A massless particle in a wine-bottle well in one dimension: local-energy bounds for a nonlocal operator

In the continuum in one dimension (ħ = c = 1), H = |p| + V(r), where |p| = √(−∇²), r = |x| and V = −3(1 + 2r²)e^(−r²). Bound the lowest level E for even parity and odd parity. Gaps are relative to the binding energy.

Bounds are rounded outwards (lower ones down, upper ones up). Gaps come from the printed numbers.

Dividing out x turns the odd sector into the radial problem in D = 3 dimensions, and the even one has D = 1. The kernel of |p| is negative off the diagonal, so Barta's inequality survives: E ≥ inf L, with L = V + (|p|ψ)/ψ, for any positive ψ. Take ψ = z^h Q(z), with z = a²/(a² + r²), h = (D + 1)/2 and a polynomial Q. Since z^h is the Poisson kernel, |p| acts on it by a derivative in a, and further derivatives give |p|z^(h+j) = z^h Tⱼ(z)/a, with T₀ = 2hz − 1 and Tⱼ₊₁ = Tⱼ + [Tⱼ/2 − (1 − z)(hTⱼ + zTⱼ′)]/(h + j). For each number of terms, a is chosen anew and linear programs choose Q, which is rounded to integers, and interval arithmetic proves each infimum. The tables show L at a few radii, the Ritz upper bound from the same functions, and the gap between the two bounds.

For even parity, D = 1, and the recursion starts with T₀ = −1 + 2z, T₁ = −1/2 − 2z + 4z², T₂ = −3/8 − 3z/4 − 3z² + 6z³ and T₃ = −5/16 − z/2 − z² − 4z³ + 8z⁴.
- a = 1.5 and Q = 1 give L = V + (−2 + 4z)/3 ≥ −3.24, tightest at r ≈ 0.78. This ψ has ⟨|p|⟩ = 1/3 and ⟨V⟩ ≈ −2.7291.
- a = 1 and Q = 3 − 2z give L = V + (−2 + 10z − 8z²)/Q ≥ −3, tightest at r ≈ 0 and 0.76.
- a = 1.2 and Q = 1 + 11z − 9z² give L = V + (−125 − 530z + 2840z² − 2160z³)/(48Q) ≥ −2.88, tightest at r ≈ 0.84.
- a = 1.5 and Q = 4 − 22z + 81z² − 55z³ give L = V + (−99 + 300z − 4416z² + 11296z³ − 7040z⁴)/(24Q) ≥ −2.79, tightest at r ≈ 0 and 0.90.
- a = 1.5 and Q = 10 + 163z − 1214z² + 3600z³ − 3876z⁴ + 1372z⁵ give L ≥ −2.677, tightest at r ≈ 0.29 and 0.90.
terms | L(0.12) | L(0.3) | L(0.6) | L(1.5) | L(3) | lower | upper | gap | lower bound's time
1 | −2.38 | −2.62 | −3.12 | −1.74 | −0.41 | −3.24 | −2.395 | 32% | 4 ms
2 | −2.96 | −2.86 | −2.93 | −1.61 | −0.39 | −3 | −2.528 | 18% | 0.1 s
3 | −2.79 | −2.67 | −2.76 | −1.89 | −1.34 | −2.88 | −2.642 | 8.9% | 0.1 s
4 | −2.74 | −2.62 | −2.66 | −2.27 | −2.38 | −2.79 | −2.654 | 5.1% | 0.1 s
6 | −2.661 | −2.677 | −2.657 | −2.579 | −1.942 | −2.677 | −2.6566 | 0.77% | 0.3 s
With up to eight terms Ritz reaches −2.6567, which leaves a gap of 0.76% of the binding energy, itself about 2.66.

For odd parity, D = 3, and the recursion starts with T₀ = −1 + 4z, T₁ = −1/4 − 2z + 6z², T₂ = −1/8 − z/2 − 3z² + 8z³ and T₃ = −5/64 − z/4 − 3z²/4 − 4z³ + 10z⁴.
- a = 1.2 and Q = 1 give L = V + (−5 + 20z)/6 ≥ −2.2, tightest at r ≈ 0.93. This ψ has ⟨|p|⟩ = 5/4 and ⟨V⟩ ≈ −2.8401.
- a = 1 and Q = 7 − 5z give L = V + (−23 + 152z − 120z²)/(4Q) ≥ −2.07, tightest at r ≈ 0.91.
- a = 1.2 and Q = 2 + 15z − 13z² give L = V + (−165 − 620z + 5160z² − 4160z³)/(48Q) ≥ −1.97, tightest at r ≈ 0.93.
- a = 1.5 and Q = 2 − 13z + 38z² − 24z³ give L = V + (−13 + 168z − 1392z² + 3200z³ − 1920z⁴)/(12Q) ≥ −1.86, tightest at r ≈ 1.0.
- a = 1.5 and Q = 7 + 157z − 1163z² + 3325z³ − 3563z⁴ + 1277z⁵ give L ≥ −1.737, tightest at r ≈ 0.98 and 1.8.
terms | L(0.15) | L(0.5) | L(1) | L(2) | L(5) | lower | upper | gap | lower bound's time
1 | −0.62 | −1.50 | −2.18 | −0.45 | −0.65 | −2.2 | −1.590 | 35% | 4 ms
2 | −1.78 | −1.69 | −2.03 | −0.39 | −0.64 | −2.07 | −1.612 | 27% | 0.1 s
3 | −1.78 | −1.63 | −1.96 | −0.68 | −1.38 | −1.97 | −1.707 | 15% | 0.1 s
4 | −1.73 | −1.56 | −1.85 | −1.67 | −0.49 | −1.86 | −1.714 | 8.5% | 0.2 s
6 | −1.614 | −1.731 | −1.735 | −1.704 | −0.808 | −1.737 | −1.7167 | 1.2% | 0.3 s
With up to eight terms Ritz reaches −1.7169, which leaves a gap of 1.2% of the binding energy, itself about 1.72.

The step from even parity to odd parity is between 0.919 and 0.961.